A quantum dot of 17 unit cubes in three layers

Layer 1:
· A · ·
B C · ·
D E · ·

Layer 2:
· F G ·
H I J K
L M N ·

Layer 3:
· O · ·
· P · ·
· Q · ·

Layers are stacked along z, with x to the right and y up the page. Bound the lowest eigenvalue λ of the continuum −∇² in the union of A to Q, with ψ = 0 on its surface. How much does λ rise when one cube is removed?

Bounds, including those on each rise, are rounded outwards (lower ones down, upper ones up). Gaps and rises come from the printed bounds.

Enlarging the dot lowers λ, so the enclosing 4×3×3 box gives λ ≥ π²(1/16 + 1/9 + 1/9) ≥ 2.810. The ball of the same volume 17, with a radius just under 1.5951, lies lower too (Faber–Krahn), so λ ≥ π²/1.5951² ≥ 3.879. Along a wall-to-wall chord of length ℓ, the kinetic energy is at least π²/ℓ² per unit probability. Summed over the axis-parallel chords through a point, 1/ℓ² is 1/16 + 1/9 + 1/9 = 41/144 in I; 1/9 + 1/9 + 1/9 = 1/3 in M; 1/9 + 1/9 + 1/4 = 17/36 in C, E and F; 1/16 + 1/4 + 1/4 = 9/16 in H; 1/9 + 1/4 + 1/4 = 11/18 in L; 1/4 + 1/4 + 1/4 = 3/4 in B and D; and no less in A, G, J, K, N, O, P and Q. So λ ≥ 41π²/144 ≥ 2.810.

A plane section, which costs at least its own lowest level (certified separately), can replace two of the chords. Each cube then pays for its section and for the chord normal to it.

normal | sections and their lower bounds | a cheapest cube | λ ≥
x | ACEFIMOPQ 2.19; BDHL 4.93; GJN 10.96; K 19.73 | I: 2.19 + π²/16 | 2.80
y | BCHIJKP 4.30; DELMNQ 4.31; AFGO 8.10 | C: 4.30 + π²/9 | 5.39
z | FGHIJKLMN 2.57; ABCDE 4.69; OPQ 10.96 | F: 2.57 + π²/9 | 3.66

The inscribed 2×2×2 box BCDEHILM gives λ ≤ 3π²/4 ≤ 7.403. A better trial state mixes the normalized ground states of four boxes, each extended by zero: u₁ on BCDEHILM (2×2×2, level 7.403), u₂ on ACEFIMOPQ (1×3×3, level 12.07), u₃ on FGIJMN (2×3×1, level 13.44) and u₄ on HIJLMN (3×2×1, level 13.44). Where they overlap, (∫uᵢuⱼ, ∫∇uᵢ·∇uⱼ) is (0.394, 1.84) for u₁u₂; (0.154, 0.170) for u₁u₃; (0.486, 2.94) for u₁u₄; (0.429, 2.01) for u₂u₃; (0.415, 1.37) for u₂u₄; (0.656, 7.92) for u₃u₄. These are rounded to the safe side, and ψ = 10u₁ + 2u₂ + 2u₃ + u₄ has ∫ψ² ≥ 148.356 and ∫|∇ψ|² ≤ 1048.22, so λ ≤ 7.066.

Hersch's method gives each shared face its own number p, and adds p∫ψ² over that face to the energy on one side and −p∫ψ² on the other, which changes nothing in total. Each cube then separates into intervals with these Robin coefficients at their ends (∞ at walls), and λ is at least the lowest cube's level. The table gives each interval's two coefficients and its ground state, with rounded constants and coordinates measured within the cube, and adds up the exact levels, each rounded down.

cube | x ends: ground state | y | z | level ≥
A | (∞, ∞): sin(πx) | (−2, ∞): sinh(1.92(1−y)) | (∞, −1.1): sinh(0.553z) | 9.86 − 3.67 − 0.31 = 5.88
B | (∞, −0.6): sin(1.05x) | (0.2, ∞): sin(1.69(1−y)) | (∞, −0.2): sin(1.43z) | 1.10 + 2.85 + 2.05 = 6.00
C | (0.6, ∞): sin(1.88(1−x)) | (0.2, 2): sin(1.20(1−y) + 0.54) | (∞, −0.7): sin(0.921z) | 3.53 + 1.43 + 0.84 = 5.80
D | (∞, −0.2): sin(1.43x) | (∞, −0.2): sin(1.43y) | (∞, −0.3): sin(1.35z) | 2.05 + 2.05 + 1.82 = 5.92
E | (0.2, ∞): sin(1.69(1−x)) | (∞, −0.2): sin(1.43y) | (∞, −0.6): sin(1.05z) | 2.85 + 2.05 + 1.10 = 6.00
F | (∞, 2.2): sin(2.33x) | (−1.5, ∞): sinh(1.29(1−y)) | (1.1, 2): cos(1.54z − 0.62) | 5.41 − 1.66 + 2.36 = 6.11
G | (−2.2, ∞): sinh(2.14(1−x)) | (−0.8, ∞): sin(0.759(1−y)) | (∞, ∞): sin(πz) | −4.58 + 0.57 + 9.86 = 5.85
H | (∞, −1): x | (0.3, ∞): sin(1.74(1−y)) | (0.2, ∞): sin(1.69(1−z)) | 3.03 + 2.85 = 5.88
I | (1, 2.2): cos(1.54x − 0.58) | (0.3, 1.5): cos(1.16y − 0.25) | (0.7, 2.3): sin(1.46(1−z) + 0.56) | 2.36 + 1.35 + 2.11 = 5.82
J | (−2.2, 3.7): sinh(2.19(1−x) + 0.68) | (0.4, 0.8): cos(1.03y − 0.37) | (∞, ∞): sin(πz) | −4.78 + 1.06 + 9.86 = 6.14
K | (−3.7, ∞): sinh(3.70(1−x)) | (∞, ∞): sin(πy) | (∞, ∞): sin(πz) | −13.66 + 9.86 + 9.86 = 6.06
L | (∞, −0.6): sin(1.05x) | (∞, −0.3): sin(1.35y) | (0.3, ∞): sin(1.74(1−z)) | 1.10 + 1.82 + 3.03 = 5.95
M | (0.6, 2.4): sin(1.43(1−x) + 0.54) | (∞, −0.3): sin(1.35y) | (0.6, 2.4): sin(1.43(1−z) + 0.54) | 2.04 + 1.82 + 2.04 = 5.90
N | (−2.4, ∞): sinh(2.36(1−x)) | (∞, −0.4): sin(1.26y) | (∞, ∞): sin(πz) | −5.56 + 1.59 + 9.86 = 5.89
O | (∞, ∞): sin(πx) | (−1.1, ∞): sinh(0.553(1−y)) | (−2, ∞): sinh(1.92(1−z)) | 9.86 − 0.31 − 3.67 = 5.88
P | (∞, ∞): sin(πx) | (0.3, 1.1): cos(1.07y − 0.27) | (−2.3, ∞): sinh(2.25(1−z)) | 9.86 + 1.14 − 5.06 = 5.94
Q | (∞, ∞): sin(πx) | (∞, −0.3): sin(1.35y) | (−2.4, ∞): sinh(2.36(1−z)) | 9.86 + 1.82 − 5.56 = 6.12

Hence λ ≥ 5.80, set by C, which beats the planes' 5.39. Subdividing tightens this. Each row below uses the optimal p on its grid for the lower bound, and Rayleigh–Ritz with piecewise triquadratic functions for the upper one. Graded parts grow as 1:3:5 from both ends.

parts per side | numbers p | functions | lower | upper | gap/upper | time
1 | 26 | 55 | 5.91 | 6.53 | 9.5% | 10 ms
2 equal | 308 | 727 | 6.05 | 6.45 | 6.2% | 40 ms
4 equal | 2864 | 7183 | 6.22 | 6.42 | 3.1% | 0.7 s
4 graded | 2864 | 7183 | 6.27 | 6.41 | 2.2% | 0.7 s
6 graded | 10116 | 25895 | 6.329 | 6.395 | 1.0% | 7.7 s

Removing a cube can only raise λ. The same method encloses the new level, here for seven of the cubes, favouring the well-occupied ones, beside the (uncertified) probability that each held before. Rises are measured from [6.329, 6.395].

removed | probability | lower | upper | rise
C | 12% | 8.57 | 8.88 | 34% to 41%
D | 6.3% | 7.35 | 7.63 | 14% to 21%
H | 9.3% | 8.30 | 8.60 | 29% to 36%
I | 26% | 10.22 | 10.46 | 59% to 66%
J, which cuts off K | 1.6% | 6.716 | 6.802 | 5.0% to 7.5%
L | 7.8% | 7.73 | 8.03 | 20% to 27%
M | 16% | 8.80 | 9.15 | 37% to 45%